How a potential on N polarizes the rest of HNSi

HNSi is linear, in the order H–N–Si along z. It has N–H = 1.01 Å and N–Si = 1.56 Å. Ĥ is the Coulomb Hamiltonian of 10 electrons (12 more are frozen) in 9 orbitals: 5σ² 6σ² 7σ² 2π⁴ of Hartree–Fock (RHF) in cc-pVDZ, and the 4 virtual combinations closest to the STO-3G space. Its rounded integrals define a finite-basis problem, not the continuum one. Energies are in Eh, with totals counted from E(RHF) = −343.935 Eh. The Fock levels are 5σ −1.073 (68% on N), 6σ −0.697 (54% on N), 7σ −0.416 (88% on Si), 2π −0.394 (77% on N), 3π 0.215 (77% on Si), 8σ 0.472 (41% on Si) and 9σ 0.761 (38% on N). Percentages are uncertified weights of orbitals on atoms and, below, of vectors in excitations i → a of the RHF determinant (only the largest are listed).

ψ is the lowest of 1436 ¹A₁ states (in C₂v), with energy E₀. Let O_b be the number of valence electrons on atom b, in Löwdin-orthogonalized projections of the valence STO-3G functions. Adding −εO_a to Ĥ, where a is N, changes ⟨O_b⟩ by εR_b to first order. Bound R_b, first when b is Si. Bounds are rounded outwards. Widths are taken from the printed bounds; other table entries, intermediate steps and diagnostics use unrounded values.

As an exception, the self-response's ratio to the uncoupled one comes from the printed numbers. Its range is rounded outwards.

R_b = 2⟨f|K⁻¹|g⟩, where K = Ĥ − E₀, and f and g are the parts of O_aψ and O_bψ orthogonal to ψ. An untimed diagonalization, then verified, supplies ψ and the gap in K ⪰ Δ for each symmetry in which f has a part:
symmetry | states | lowest state | Δ | f consists of | ‖f‖ | ‖g‖ | ⟨f, g⟩
¹A₁ | 1435 | 90% 2π → 3π | 0.278 | 33% 2π → 3π and 26% 5σ → 8σ | 0.9973 | 0.8413 | −0.6511

For any x and y, with residuals r = f − Kx and s = g − Ky, J = ⟨f, y⟩ + ⟨x, s⟩ is off by ⟨r|K⁻¹|s⟩. As ‖2K⁻¹ − 1/Δ‖ ≤ 1/Δ, R_b lies in 2J + (⟨r, s⟩ ± ‖r‖‖s‖)/Δ (Barnsley–Robinson). With x = y = 0 this is (−0.6511 ± 0.9973×0.8413)/0.278 ≈ [−5.37, 0.68]. Taking x = f/ω, with f's mean excitation energy ω = 1.06, and y likewise, gives −1.3944 + (−0.1044 ± 0.3161×0.3805)/0.278 ≈ [−2.21, −1.33]. Later rows make J stationary in larger spaces: the span of O_cψ over all atoms c, or excitations of the determinant. Widths are relative to the uncertified R_b = −1.74.
x and y | dimension | ms | 2J | centre shift | ± | R_b | relative width | R_a
x = y = 0 | 0 | 5 | 0 | −2.342 | 3.018 | [−5.37, 0.68] | 348% | [0.00, 7.16]
x ∝ f, y ∝ g | 1 | 10 | −1.394 | −0.376 | 0.433 | [−2.21, −1.33] | 51% | [1.88, 2.61]
span of all O_cψ | 2 | 9 | −1.413 | −0.4 | 0.432 | [−2.25, −1.38] | 50% | [1.92, 2.66]
singles | 8 | 34 | −1.123 | −2.068 | 2.286 | [−5.48, −0.90] | 263% | [1.53, 6.51]
up to doubles | 77 | 34 | −1.282 | −1.542 | 1.721 | [−4.55, −1.10] | 198% | [1.68, 5.69]
up to triples | 297 | 18 | −1.618 | −0.68 | 0.708 | [−3.01, −1.59] | 82% | [2.10, 3.60]
up to quadruples | 750 | 35 | −1.725 | −0.11 | 0.115 | [−1.96, −1.72] | 14% | [2.21, 2.51]
up to quintuples | 1162 | 64 | −1.7377 | −0.0431 | 0.0437 | [−1.825, −1.737] | 5.1% | [2.23, 2.35]

The 2 vectors made from the correlated ψ give an interval 4.0 times narrower than the 77 excitations of the determinant.

For all atoms, beside the uncertified sum over uncoupled RHF orbitals:
b | bonds from N | ⟨f, g⟩ | uncoupled | x ∝ f, y ∝ g | span of all O_cψ | up to quintuples | first of all the trial spaces to fix the sign
N | 0 | 0.9946 | 3.544 | [1.88, 2.61] | [1.92, 2.66] | [2.23, 2.35] | x ∝ f, y ∝ g
H | 1 | −0.3435 | −0.644 | [−0.70, −0.35] | [−0.65, −0.31] | [−0.519, −0.494] | x ∝ f, y ∝ g
Si | 1 | −0.6511 | −2.900 | [−2.21, −1.33] | [−2.25, −1.38] | [−1.825, −1.737] | x ∝ f, y ∝ g

The signs provably alternate with the number of bonds. By the best bounds on R_a, the self-response is 0.62 to 0.67 times the uncoupled one.